A bound from hypervirial identities for a quadratic-plus-quartic potential in five dimensions

(a) A particle in five dimensions has H = −∇² + V with V = r⁴/4 − r²/2 (ħ²/2m = 1). E₀ is its lowest energy with angular momentum ℓ = 1. Bound E₀ from below using only the relations between the moments of an eigenstate.
(b) As in (a), with V = r⁴/2 − r²/2.
(c) As in (a), with V = 4r⁴ − r²/2.

Bounds are rounded outwards (lower ones down, upper ones up). Gaps and percentages come from the rounded numbers as printed.

(a) Writing ψ = rYf(r), with Y a spherical harmonic, makes f a radial function in 7 dimensions, with ∇²f = f″ + 6f′/r and weight r⁶.

In an eigenstate the commutator of H with rⁿ⁺¹ d/dr averages to zero. Eliminating f′² by the equation of motion leaves E⟨rⁿ⟩ = ⟨rⁿV + rⁿ⁺¹V′/(2n + 2)⟩ − (n(n − 5)(n + 5)/(4(n + 1)))⟨rⁿ⁻²⟩. A combination of these reads E⟨w⟩ = ⟨wU⟩, and if its weight w(r) is positive then E ≥ inf U.

Here
  n = 2: E⟨r²⟩ = ⟨5r⁶/12 − 2r⁴/3 + 7/2⟩
The weight w = r² gives wU = 5r⁶/12 − 2r⁴/3 + 7/2, and
  r²(U − 11/6) = 5r⁶/12 − 2r⁴/3 − 11r²/6 + 7/2 = (r² − 2)²(5r²/12 + 7/8) + r⁴/8 ≥ 0
so E₀ ≥ 11/6 > 1.83.

Add
  n = 4: E⟨r⁴⟩ = ⟨7r⁸/20 − 3r⁶/5 + 9r²/5⟩
  n = 6: E⟨r⁶⟩ = ⟨9r¹⁰/28 − 4r⁸/7 − 33r⁴/14⟩
The weight w = r⁶ − 9r⁴ + 22r² = r²(r² − 9/2)² + 7r²/4 gives wU = 9r¹⁰/28 − 521r⁸/140 + 437r⁶/30 − 715r⁴/42 − 81r²/5 + 77, and
  r²(r⁴ − 9r² + 22)(U − 13/5) = 9r¹⁰/28 − 521r⁸/140 + 359r⁶/30 + 1339r⁴/210 − 367r²/5 + 77 = (r² − 2)²[(r² − 5)²(9r²/28 + 77/100) + 3r⁴/350 + 79r²/140] + 4r⁶/105 + 197r⁴/420 ≥ 0
so E₀ ≥ 13/5 = 2.6.

Upper bound. The mean energy of any trial state is at least E₀. The state f = e^(−ar²/2) has ⟨rⁿ⁺²⟩/⟨rⁿ⟩ = (n + 7)/(2a), and kinetic energy 7a/2. So ⟨H⟩ = 7a/2 + 63/(16a²) − 7/(4a), which has a minimum near a = 1.18, and a = 5/4 gives E₀ ≤ 35/8 + 63/25 − 7/5 = 1099/200 < 5.50.

So 2.60 ≤ E₀ ≤ 5.50, a gap of 51% of the height above the bottom of the well (5.65). Numerically (uncertified) E₀ ≈ 5.398. On the same scale the lower bounds 1.83 and 2.60 miss it by 63% and 50%, and the upper by 1.8%.

(b) Here
  n = 2: E⟨r²⟩ = ⟨5r⁶/6 − 2r⁴/3 + 7/2⟩
The weight w = r² gives wU = 5r⁶/6 − 2r⁴/3 + 7/2, and
  r²(U − 25/8) = 5r⁶/6 − 2r⁴/3 − 25r²/8 + 7/2 = (r² − 3/2)²(5r²/6 + 4/3) + (1/2)(r² − 1)² ≥ 0
so E₀ ≥ 25/8 > 3.12.

Add
  n = 4: E⟨r⁴⟩ = ⟨7r⁸/10 − 3r⁶/5 + 9r²/5⟩
  n = 6: E⟨r⁶⟩ = ⟨9r¹⁰/14 − 4r⁸/7 − 33r⁴/14⟩
The weight w = r⁶ − 7r⁴ + 13r² = r²(r² − 7/2)² + 3r²/4 gives wU = 9r¹⁰/14 − 383r⁸/70 + 451r⁶/30 − 463r⁴/42 − 63r²/5 + 91/2, and
  r²(r⁴ − 7r² + 13)(U − 41/10) = 9r¹⁰/14 − 383r⁸/70 + 164r⁶/15 + 1856r⁴/105 − 659r²/10 + 91/2 = (r² − 7/5)²[(r² − 4)²(9r²/14 + 789/560) + r⁴/16 + 199r²/525 + 473/750] + 328r²/1875 + 749/9375 ≥ 0
so E₀ ≥ 41/10 = 4.1.

Upper bound. The state f = e^(−ar²/2) has ⟨rⁿ⁺²⟩/⟨rⁿ⟩ = (n + 7)/(2a), and kinetic energy 7a/2. So ⟨H⟩ = 7a/2 + 63/(8a²) − 7/(4a), which has a minimum near a = 1.55, and a = 3/2 gives E₀ ≤ 21/4 + 7/2 − 7/6 = 91/12 < 7.59.

So 4.10 ≤ E₀ ≤ 7.59, a gap of 46% of the height above the bottom of the well (7.62). Numerically (uncertified) E₀ ≈ 7.492. On the same scale the lower bounds 3.12 and 4.10 miss it by 57% and 45%, and the upper by 1.3%.

(c) Here
  n = 2: E⟨r²⟩ = ⟨20r⁶/3 − 2r⁴/3 + 7/2⟩
The weight w = r² gives wU = 20r⁶/3 − 2r⁴/3 + 7/2, and
  r²(U − 91/12) = 20r⁶/3 − 2r⁴/3 − 91r²/12 + 7/2 = (r² − 13/20)²(20r²/3 + 8) + 3/25 ≥ 0
so E₀ ≥ 91/12 > 7.58.

Add
  n = 4: E⟨r⁴⟩ = ⟨28r⁸/5 − 3r⁶/5 + 9r²/5⟩
  n = 6: E⟨r⁶⟩ = ⟨36r¹⁰/7 − 4r⁸/7 − 33r⁴/14⟩
The weight w = r⁶ − 10r⁴/3 + 3r² = r²(r² − 5/3)² + 2r²/9 gives wU = 36r¹⁰/7 − 404r⁸/21 + 22r⁶ − 61r⁴/14 − 6r² + 21/2, and
  r²(3r⁴ − 10r² + 9)(U − 19/2) = 108r¹⁰/7 − 404r⁸/7 + 75r⁶/2 + 1147r⁴/14 − 207r²/2 + 63/2 = (r² − 2/3)²[(r² − 2)²(108r²/7 + 60/7) + 16(r² − 3/2)² + 9r²/28 + 33/56] + 115r⁶/84 + 283r⁴/504 ≥ 0
so E₀ ≥ 19/2 = 9.5.

Upper bound. The state f = e^(−ar²/2) has ⟨rⁿ⁺²⟩/⟨rⁿ⟩ = (n + 7)/(2a), and kinetic energy 7a/2. So ⟨H⟩ = 7a/2 + 63/a² − 7/(4a), which has a minimum near a = 3.25, and a = 10/3 gives E₀ ≤ 35/3 + 567/100 − 21/40 = 10087/600 < 16.82.

So 9.50 ≤ E₀ ≤ 16.82, a gap of 44% of the height above the bottom of the well (16.7). Numerically (uncertified) E₀ ≈ 16.668. On the same scale the lower bounds 7.58 and 9.50 miss it by 54% and 43%, and the upper by 0.91%.